Casimir bounds for spins 3/2 on a triakis octahedron

All 14 sites have spin s = 3/2. H = Σ J Sᵢ·Sⱼ over 36 bonds:
J = 1 on the path 1–2–…–13, 1–4, 1–12, 2–4, 2–6, 2–7, 2–8, 2–12, 2–14, 3–6, 4–6, 4–10, 4–12, 4–13, 5–10, 6–8, 6–9, 6–10, 8–10, 8–11, 8–12, 8–14, 10–12, 10–13, 12–14
Bound E₀, the lowest of its 2.7×10⁸ energies, by splitting H into solvable pieces.

Bounds are rounded outwards (lower ones down, upper ones up). Gaps, the slack and its shares come from the printed numbers.

If H is a sum of pieces, E₀ is at least the sum of their lowest eigenvalues. S(A) sums the spins on the sites A, so S(A)² = Σ s(s+1) + 2Σ Sᵢ·Sⱼ. Two such spins of sizes a and b, coupled to c (written a ⊗ b → c), have S(A)·S(B) = [c(c+1) − a(a+1) − b(b+1)]/2. Images are under the 48 symmetries generated by (3 14)(4 12)(5 11)(6 8), (2 4)(5 7)(8 10)(13 14) and (1 3 7 14)(4 6 8 12)(5 9 11 13).

Minimizing each bond, E₀ ≥ −36×(3/2)×(3/2 + 1) = −135. That would need S₂·S(1,3,4,6,7,8,12,14) = −8×3.75 = −30, below its minimum −19.5.

A star is a site with some of its neighbours. A linear program shares the couplings among stars:
  0.5 S₂·S(1,3,4,7,8,14) ≥ −0.5×(3/2)×(9 + 1) = −7.5 [12 images]
Pairs in several pieces get their full J: 2×0.5 = 1 on 1–2, 2–4 (and pairs equivalent by symmetry). So E₀ ≥ −12×7.5 = −90. No weights do better: ⟨Sᵢ·Sⱼ⟩ = −2.625 on 1–2; −2.25 on 2–4 (and images) obeys all such inequalities at this energy. But it makes S(1,2,4,12)² = 15 + 2×(−3×2.625 − 3×2.25) = −14.25, below its minimum 0.

Adding triangles and tetrahedra:
  0.5 S₂·S(1,3,7,14) ≥ −0.5×(3/2)×(6 + 1) = −5.25 [6 images]
  0.25 S(1,2,4,12)² ≥ 0 [8 images]
Pairs in several pieces get their full J: 2×0.5 = 1 on 1–2, 2–4 (and pairs equivalent by symmetry). Subtract the squares' s(s+1) terms, 8×3.75 = 30. So E₀ ≥ −6×5.25 − 30 = −61.5. Bicliques such as S(2,4)·S(1,3,6,12) gain nothing.

S(A)², S(B)² and S(A)·S(B) commute, so mixed pieces are solvable too, bonded or not:
  S₁·S(2,4,12) + 0.25 S(2,4,12)² is least at 3/2 ⊗ 5/2 → 1: (−5.25) + 0.25×8.75 = −3.0625 [8 images]
Pairs in several pieces get their full J: 2×0.5 = 1 on 2–4 (and pairs equivalent by symmetry). Subtract the squares' s(s+1) terms, 6×3.75 = 22.5. So E₀ ≥ −8×3.0625 − 22.5 = −47.

Any state's mean energy bounds E₀ from above. A collinear state with 2, 4, 8, 10 down frustrates 1–12, 2–4, 2–8, 3–6, 4–10, 5–6, 6–7, 6–9, 8–10, 11–12, 12–13, 12–14 and gives −24×2.25 + 12×2.25 = −27. In a coupled state Sᵢ acts as gᵢS(A) (projection theorem), with g = 1 at first. Joining A to B adds the energy K times the product S(A)·S(B), where K = Σ J gᵢgⱼ over the bonds between them:
  Align S(1,11,13,14) to 6: g = 1/4.
  Align S(2,10) to 3: g = 1/2.
  Align S(3,5,7,9) to 6: g = 1/4.
  Align S(4,8) to 3: g = 1/2.
  S(2,10) with S(4,8), 3 ⊗ 3 → 3: product (12 − 12 − 12)/2 = −6, K = 4×1×(1/2)×(1/2) = 1, energy −6; g scales by 1/2 and 1/2.
  S(1,11,13,14) with S₁₂, 6 ⊗ 3/2 → 9/2: product (24.75 − 42 − 3.75)/2 = −10.5, K = 4×1×(1/4) = 1, energy −10.5; g scales by (42 − 10.5)/24.75 = 14/11 and −3/11.
  S(3,5,7,9) with S₆, 6 ⊗ 3/2 → 9/2: product (24.75 − 42 − 3.75)/2 = −10.5, K = 4×1×(1/4) = 1, energy −10.5; g scales by (42 − 10.5)/24.75 = 14/11 and −3/11.
  S(1,11,12,13,14) with S(3,5,6,7,9), 9/2 ⊗ 9/2 → 9: product (90 − 24.75 − 24.75)/2 = 20.25, K = 0, energy 0; g scales by 1/2 and 1/2.
  S(1,3,5,6,7,9,11,12,13,14) with S(2,4,8,10), 9 ⊗ 3 → 6: product (42 − 90 − 12)/2 = −30, K = 16×1×(7/44)×(1/4) + 8×1×(−3/22)×(1/4) = 4/11, energy −120/11.
So E₀ ≤ −6 − 2×10.5 − 120/11 = −417/11, with S = 6.

method | certified E₀ | relative gap to −40.650
36 bonds | ≥ −135.000 | 232%
+ 1514 stars | ≥ −90.000 | 121%
+ 40 triangles and tetrahedra | ≥ −61.500 | 51%
+ 150 bicliques | ≥ −61.500 | 51%
8 pieces as above | ≥ −47.000 | 16%
best mixed pieces found on pairs, ≤ 6 connected sites, stars or bicliques (0.1 s) | ≥ −46.880 | 15%
SDP, ⟨O†O⟩ ≥ 0 for O linear in the spins (7 moments, <0.1 s) | ≥ −52.501 | 29%
SDP, O quadratic (145 moments, 0.2 s) | ≥ −42.750 | 5.2%
collinear | ≤ −27.000 | 34%
coupled | ≤ −37.909 | 6.7%
matrix-product state (80 multiplets kept, S = 5, 6 s) | ≤ −40.650 | 0

Uncertified ⟨Sᵢ·Sⱼ⟩, averaged over images, in the matrix-product state (coupled state in brackets): −1.89 (−1.67) on 1–2, 0.40 (0.18) on 2–4. The last split's slack, −40.65 + 47 = 6.35, divides among its pieces by how far their means in that state (from unrounded correlations) exceed their minima:
piece | mean | minimum | share with images
S₁·S(2,4,12) + 0.25 S(2,4,12)² | −2.27 | −3.0625 | 100%